A stack of two layers of electrons

Fermions with the Coulomb interaction fill parallel planes, each with density 1/(πr_s²) and a neutralizing background in that plane, with no tunnelling. In Hartree units, we bound the ground-state energy per particle, ε, for d = 6, 10 and 30.

Layer | Height z | Charge | r_s | Flavours | Principal masses
1 | 0 | −1 | 8 | 2 | 0.5, 1
2 | d | −1 | 8 | 4 | 0.5

Bounds on ε are rounded outwards (lower ones down, upper ones up). Gaps and the trial's gain come from the printed numbers.

A layer with ν flavours has kinetic energy at least t = 1/(ν m r_s²), and its Fermi sea has the exchange energy −8/(3π√ν r_s), with m the masses' geometric mean and exchange reduced by the ellipse. From above, each layer is independently a sea, a polarized sea or a crystal (a polarized determinant of Gaussians on a triangular lattice). Let x be its share of the particles.

Layer | Share x | t | Exchange | Best state | Kinetic | Potential
1 | 1/2 | 0.01105 | −0.0745 | crystal | 0.02952 | −0.11459
2 | 1/2 | 0.00781 | −0.0531 | crystal | 0.03936 | −0.11459
So Σxt = 0.00943 and ε ≤ −0.0801.

From below (Onsager, Lieb–Narnhofer), smear each charge of layer i, and its background, over a ball of radius Rᵢ, and let zᵢⱼ be the layers' distances. By Newton's theorem that can only lower repulsion. The smeared energy is positive, once the self-energies 3x/(5R) are added. A sheet's potential is −2πn|z|, so unsmearing the backgrounds costs xᵢ⟨|zᵢⱼ + h − h′| − zᵢⱼ⟩/r_s,j² for each ordered pair of layers, h and h′ being heights in their balls. Within a layer that's 18xR/(35r_s²). For hollow shells 3/5 and 18/35 become 1/2 and 2/3.

d = 6 | 1 | 2
R | 7.2 | 7.2
R/r_s | 0.90 | 0.90
self-energy | 0.04167 | 0.04167
own background | 0.02893 | 0.02893
The overlap 1–2 (7.2 + 7.2 > 6) costs 0.00587. So ε ≥ 0.00943 − 0.08334 − 0.05786 − 0.00587, which certifies −0.1377.

d = 10 | 1 | 2
R | 8.1 | 8.1
R/r_s | 1.0 | 1.0
self-energy | 0.03704 | 0.03704
own background | 0.03254 | 0.03254
The overlap 1–2 (8.1 + 8.1 > 10) costs 0.00095. So ε ≥ 0.00943 − 0.07408 − 0.06508 − 0.00095, which certifies −0.1307.

d = 30 | 1 | 2
R | 8.6 | 8.6
R/r_s | 1.1 | 1.1
self-energy | 0.03488 | 0.03488
own background | 0.03455 | 0.03455
No two layers' balls overlap. So ε ≥ 0.00943 − 0.06976 − 0.06910, which certifies −0.1295.

ε ≥ | d = 6 | d = 10 | d = 30
equal shells | −0.1440 (R = 5.7) | −0.1361 (R = 6.5) | −0.1350 (R = 6.9)
unequal shells | −0.1440 | −0.1361 | −0.1350
unequal balls | −0.1377 | −0.1307 | −0.1295
best gap/0.0895, the trial's gain over Σxt | 64% | 57% | 55%